A sum of squares for two coupled anharmonic coordinates

(a) A particle in two dimensions has H = −∇² + V with V = x⁴/4 + y⁴/4 − xy + 4y² (ħ²/2m = 1). E₀ is its lowest energy. Enclose E₀ between a sum of squares and a Gaussian.
(b) As in (a), with V = x⁴/2 + y⁴/4 − xy + 4y².
(c) As in (a), with V = 2x⁴ + y⁴/4 − xy + 4y².

Bounds are rounded outwards (lower ones down, upper ones up). Gaps and percentages come from the rounded numbers as printed.

(a) For any real vector field W, H = ΣAᵢ†Aᵢ + U with Aᵢ = ∂ᵢ + Wᵢ and U = V + div W − |W|². So E₀ ≥ min U.

W = (2x/3, 2y/3) has div W = 4/3 and |W|² = 4x²/9 + 4y²/9, so
  U = x⁴/4 + y⁴/4 − 4x²/9 − xy + 32y²/9 + 4/3
    = (1/4)(x² − 4y²/5 − 58/45)² + (9/100)(y² + 2/9)² + 2x²y²/5 + (1/5)(x − 5y/2)² + 7y²/4 + 74/81
and E₀ ≥ 74/81 > 0.913.

W = (x/2, 7y/4) has div W = 9/4 and |W|² = x²/4 + 49y²/16, so
  U = x⁴/4 + y⁴/4 − x²/4 − xy + 15y²/16 + 9/4
    = (1/4)(x² − y²/2 − 1)² + (3/16)(y² − 1/6)² + (1/4)(xy − 1/2)² + (1/4)(x − 3y/2)² + 3y²/16 + 371/192
and E₀ ≥ 371/192 > 1.932.

W = (19x/30 − 11y/60, 61y/30 − 11x/60) has div W = 8/3 and |W|² = 313x²/720 − 44xy/45 + 3001y²/720, so
  U = x⁴/4 + y⁴/4 − 313x²/720 − xy/45 − 121y²/720 + 8/3
    = (1/4)(x² − 2y²/75 − 1577/1800)² + (5621/22500)(y² − 677/1752)² + (1/75)(xy − 1/3)² + (1/300)(x − 2y)² + 204857/84096
and E₀ ≥ 204857/84096 > 2.435.

Upper bound. Let ψ² be Gaussian with covariance C = [[α, κ], [κ, β]] and mean 0, so that its kinetic energy is tr C⁻¹/4. Here ⟨V⟩ = 3α²/4 + 3β²/4 − κ + 4β. With α = 1/2, β = 1/4 and κ = 1/20, E₀ ≤ (25/49 + 50/49) + (3/16 + 3/64 − 1/20 + 1) = 42571/15680 < 2.715.

So 2.435 ≤ E₀ ≤ 2.715, a gap of 10% of the zero-point energy (2.69). Numerically (uncertified) E₀ ≈ 2.6889. On the same scale the lower bounds 0.913, 1.932 and 2.435 miss it by 66%, 28% and 9.4%, and the upper by 0.97%.

(b) W = (x, y) has div W = 2 and |W|² = x² + y², so
  U = x⁴/2 + y⁴/4 − x² − xy + 3y² + 2
    = (1/2)(x² − 2y²/5 − 6/5)² + (17/100)(y² − 4/17)² + 2x²y²/5 + (1/5)(x − 5y/2)² + 27y²/20 + 108/85
and E₀ ≥ 108/85 > 1.270.

W = (2x/3, 5y/3) has div W = 7/3 and |W|² = 4x²/9 + 25y²/9, so
  U = x⁴/2 + y⁴/4 − 4x²/9 − xy + 11y²/9 + 7/3
    = (1/2)(x² − y²/4 − 25/36)² + (7/32)(y² + 1/9)² + x²y²/4 + (1/4)(x − 2y)² + 677/324
and E₀ ≥ 677/324 > 2.089.

W = (11x/16 − 3y/16, 2y − 3x/16) has div W = 43/16 and |W|² = 65x²/128 − 129xy/128 + 1033y²/256, so
  U = x⁴/2 + y⁴/4 − 65x²/128 + xy/128 − 9y²/256 + 43/16
    = (1/2)(x² − y²/4 − 65/128)² + (7/32)(y² − 83/224)² + (1/4)(xy + 1/64)² + 289985/114688
and E₀ ≥ 289985/114688 > 2.528.

Upper bound. Here ⟨V⟩ = 3α²/2 + 3β²/4 − κ + 4β. With α = 1/2, β = 1/4 and κ = 1/20, E₀ ≤ (25/49 + 50/49) + (3/8 + 3/64 − 1/20 + 1) = 45511/15680 < 2.903.

So 2.528 ≤ E₀ ≤ 2.903, a gap of 13% of the zero-point energy (2.87). Numerically (uncertified) E₀ ≈ 2.8688. On the same scale the lower bounds 1.270, 2.089 and 2.528 miss it by 56%, 27% and 12%, and the upper by 1.2%.

(c) W = (3x/2, 3y/2) has div W = 3 and |W|² = 9x²/4 + 9y²/4, so
  U = 2x⁴ + y⁴/4 − 9x²/4 − xy + 7y²/4 + 3
    = 2(x² − 3y²/16 − 5/8)² + (23/128)(y² + 2/23)² + 3x²y²/4 + (1/4)(x − 2y)² + y²/4 + 51/23
and E₀ ≥ 51/23 > 2.217.

W = (5x/4, 7y/4) has div W = 3 and |W|² = 25x²/16 + 49y²/16, so
  U = 2x⁴ + y⁴/4 − 25x²/16 − xy + 15y²/16 + 3
    = 2(x² − y²/16 − 29/64)² + (31/128)(y² − 45/124)² + x²y²/4 + (1/4)(x − 2y)² + 2537/992
and E₀ ≥ 2537/992 > 2.557.

W = (7x/6 − y/6, 2y − x/6) has div W = 19/6 and |W|² = 25x²/18 − 19xy/18 + 145y²/36, so
  U = 2x⁴ + y⁴/4 − 25x²/18 + xy/18 − y²/36 + 19/6
    = 2(x² − y²/8 − 25/72)² + (7/32)(y² − 29/63)² + (1/2)(xy + 1/18)² + 4351/1512
and E₀ ≥ 4351/1512 > 2.877.

Upper bound. Here ⟨V⟩ = 6α² + 3β²/4 − κ + 4β. With α = 1/4, β = 1/4 and κ = 0, E₀ ≤ (1 + 1) + (3/8 + 3/64 + 1) = 219/64 < 3.422.

So 2.877 ≤ E₀ ≤ 3.422, a gap of 16% of the zero-point energy (3.37). Numerically (uncertified) E₀ ≈ 3.3715. On the same scale the lower bounds 2.217, 2.557 and 2.877 miss it by 34%, 24% and 15%, and the upper by 1.5%.